Forces and potentials from energy bounds for ¹Σg⁺ and ³Σu⁺ in He₄H₂⁸⁺ (line, R = 1.25 bohr)

Two electrons move in the continuum around fixed nuclei: He(1), He(2), H(1), H(2), He(3) and He(4) lie on a line in that order, with spacing R, where R = 1.25. In atomic units Ĥ = h₁ + h₂ + 1/r₁₂, with h = −∇²/2 − 2/r_He(1) − 2/r_He(2) − 1/r_H(1) − 1/r_H(2) − 2/r_He(3) − 2/r_He(4). Energies omit the nuclear repulsion, 1/1.25 + 2·2/1.25 + 2·4/1.25 + 4·2/2.5 + 2·2/3.75 + 4/3.75 + 2·4/5 + 4/6.25 ≈ 17.973. The point group is D∞h, of whose rotations about the z axis only multiples of 45° are used to sort the states. In each of the sectors ¹Σg⁺ (totally symmetric) and ³Σu⁺ (transforming like z), the levels are E₀ ≤ E₁ ≤ …, with each multiplet counted once. What does an enclosure of E₀ prove about the exact state?

Bounds are rounded outwards (lower ones and ρ down, upper ones up), and the factor 2λ + 2c − s is rounded up. Relative widths come from the printed numbers.

Certified lower bounds on the levels of h include −5.849 (1σg), −5.823 (1σu), −4.823 (2σg) and −4.588 (2σu). Their sums bound the levels of Ĥ, as the repulsion is positive. Bazley's projection, 1/r₁₂ ≥ (Q r₁₂ Q)⁻¹ with Q spanned by the pairs of 24 orbitals, restores part of it:

sector | some low configurations without repulsion | Bazley's E₀ ≥ | Bazley's E₁ ≥
¹Σg⁺ | (1σg)² −11.698, (1σu)² −11.646, 1σg 2σg −10.672 | −11.425 | −10.692
³Σu⁺ | 1σg 1σu −11.672, 1σu 2σg −10.646, 1σg 2σu −10.437 | −11.424 | −10.290

A normalized ψ of K correlated Gaussians has λ = ⟨Ĥ⟩ and r = (Ĥ − λ)ψ. Even with half its kinetic energy, h is certified to stay above −10.7. So with T the electrons' kinetic energy and any s > 0, Ĥ + c ≥ (T + s)/2 for c = 21.4 + s/2. Given ρ ≤ E₁ and μ ≥ ⟨r|(Ĥ + c)⁻¹|r⟩, the weighted Temple inequality bounds λ − E₀ by ε = μ(ρ + c)/(ρ − λ). Where Bazley's bound on E₀ is closer, ε is the distance to that. The part χ of ψ orthogonal to the exact state lies above ρ and has ⟨χ|Ĥ − E₀|χ⟩ ≤ ε, so ‖χ‖² ≤ b = ε/(ρ − λ) and ⟨χ|T|χ⟩ ≤ τ = 2ε + (2λ + 2c − s)b. By hydrogen's inequality ⟨χ|1/r|χ⟩ ≤ ‖χ‖‖∇χ‖, its 1/r₁₂ is at most √(bτ), and its Σ1/r over both electrons twice that. For an operator A ≥ 0, √⟨A⟩ obeys the triangle inequality, so the exact mean lies between the two values (√⟨ψ|A|ψ⟩ ± √⟨χ|A|χ⟩)², once the larger is divided by 1 − b. Each step is rounded outwards, with μ covering the rounding of λ, and each ± has one more unit in its last digit for the rounding of the root before it.

¹Σg⁺ has ρ = −10.692, s = 5 and c = 23.9. Some smaller bases give:

K | λ | μ | ε | b | τ | √(T in ψ) ± √τ | exact T
32 | −11.4178 | 0.00406 | 0.0072 | 0.00993 | 0.213 | 2.055 ± 0.463 | [2.5, 6.5]
64 | −11.4196 | 0.000715 | 0.0054 | 0.00743 | 0.160 | 2.055 ± 0.401 | [2.7, 6.1]
128 | −11.41985 | 7.65×10⁻⁵ | 0.00139 | 0.00191 | 0.0410 | 2.055 ± 0.204 | [3.4, 5.2]

At K = 256 (49 s), λ = −11.419883 and μ = 7.68×10⁻⁶. Rounding up, ε = 0.000140, b = 0.000140/0.727883 = 0.000193, τ = 2·0.000140 + 19.97·0.000193 = 0.00414 and √(bτ) = 0.000894.

A | mean in ψ | its root ± √(bound in χ) | exact mean | relative width
T | 4.22240 | 2.0548 ± 0.0645 | [3.96, 4.50] | 13%
1/r₁₂ | 0.24694 | 0.4969 ± 0.0300 | [0.217, 0.278] | 25%
Σ1/r_He(1) | 1.28521 | 1.1337 ± 0.0424 | [1.19, 1.39] | 16%
Σ1/r_He(2) | 2.12520 | 1.4578 ± 0.0424 | [2.00, 2.26] | 12%
Σ1/r_H(1) | 1.12380 | 1.0601 ± 0.0424 | [1.03, 1.22] | 17%

³Σu⁺ has ρ = −10.29, s = 5 and c = 23.9. Some smaller bases give:

K | λ | μ | ε | b | τ | √(T in ψ) ± √τ | exact T
32 | −11.4174 | 0.00380 | 0.0066 | 0.00586 | 0.131 | 2.056 ± 0.363 | [2.8, 5.9]
64 | −11.41900 | 0.000561 | 0.00500 | 0.00443 | 0.0985 | 2.056 ± 0.315 | [3.0, 5.7]
128 | −11.419220 | 5.61×10⁻⁵ | 0.000677 | 0.000600 | 0.0134 | 2.056 ± 0.117 | [3.75, 4.73]

At K = 256 (50 s), λ = −11.4192395 and μ = 5.01×10⁻⁶. Rounding up, ε = 0.0000604, b = 0.0000604/1.1292395 = 5.35×10⁻⁵, τ = 2·0.0000604 + 19.97·5.35×10⁻⁵ = 0.00119 and √(bτ) = 0.000253.

A | mean in ψ | its root ± √(bound in χ) | exact mean | relative width
T | 4.22855 | 2.0563 ± 0.0346 | [4.08, 4.38] | 7.1%
1/r₁₂ | 0.24604 | 0.4960 ± 0.0161 | [0.230, 0.263] | 13%
Σ1/r_He(1) | 1.28642 | 1.1342 ± 0.0226 | [1.23, 1.34] | 8.6%
Σ1/r_He(2) | 2.12603 | 1.4581 ± 0.0226 | [2.06, 2.20] | 6.6%
Σ1/r_H(1) | 1.12201 | 1.0592 ± 0.0226 | [1.074, 1.171] | 8.6%

The total energy E is E₀ ∈ [λ − ε, λ] plus the centres' own [17.9733, 17.9734]. The virial theorem gives the force on a uniform stretch, −R dE/dR = E + ⟨T⟩:

state | E | E + ⟨T⟩ | dE/dR | the frame tends to
¹Σg⁺ | [6.5532, 6.5536] | [10.5132, 11.0536] | [−8.85, −8.41] | expand
³Σu⁺ | [6.5540, 6.5542] | [10.6340, 10.9342] | [−8.75, −8.50] | expand

The exact means are ordered (with overlapping ones in braces) as follows.
T: {¹Σg⁺, ³Σu⁺}
1/r₁₂: {¹Σg⁺, ³Σu⁺}
Σ1/r_He(1): {¹Σg⁺, ³Σu⁺}
Σ1/r_He(2): {¹Σg⁺, ³Σu⁺}
Σ1/r_H(1): {¹Σg⁺, ³Σu⁺}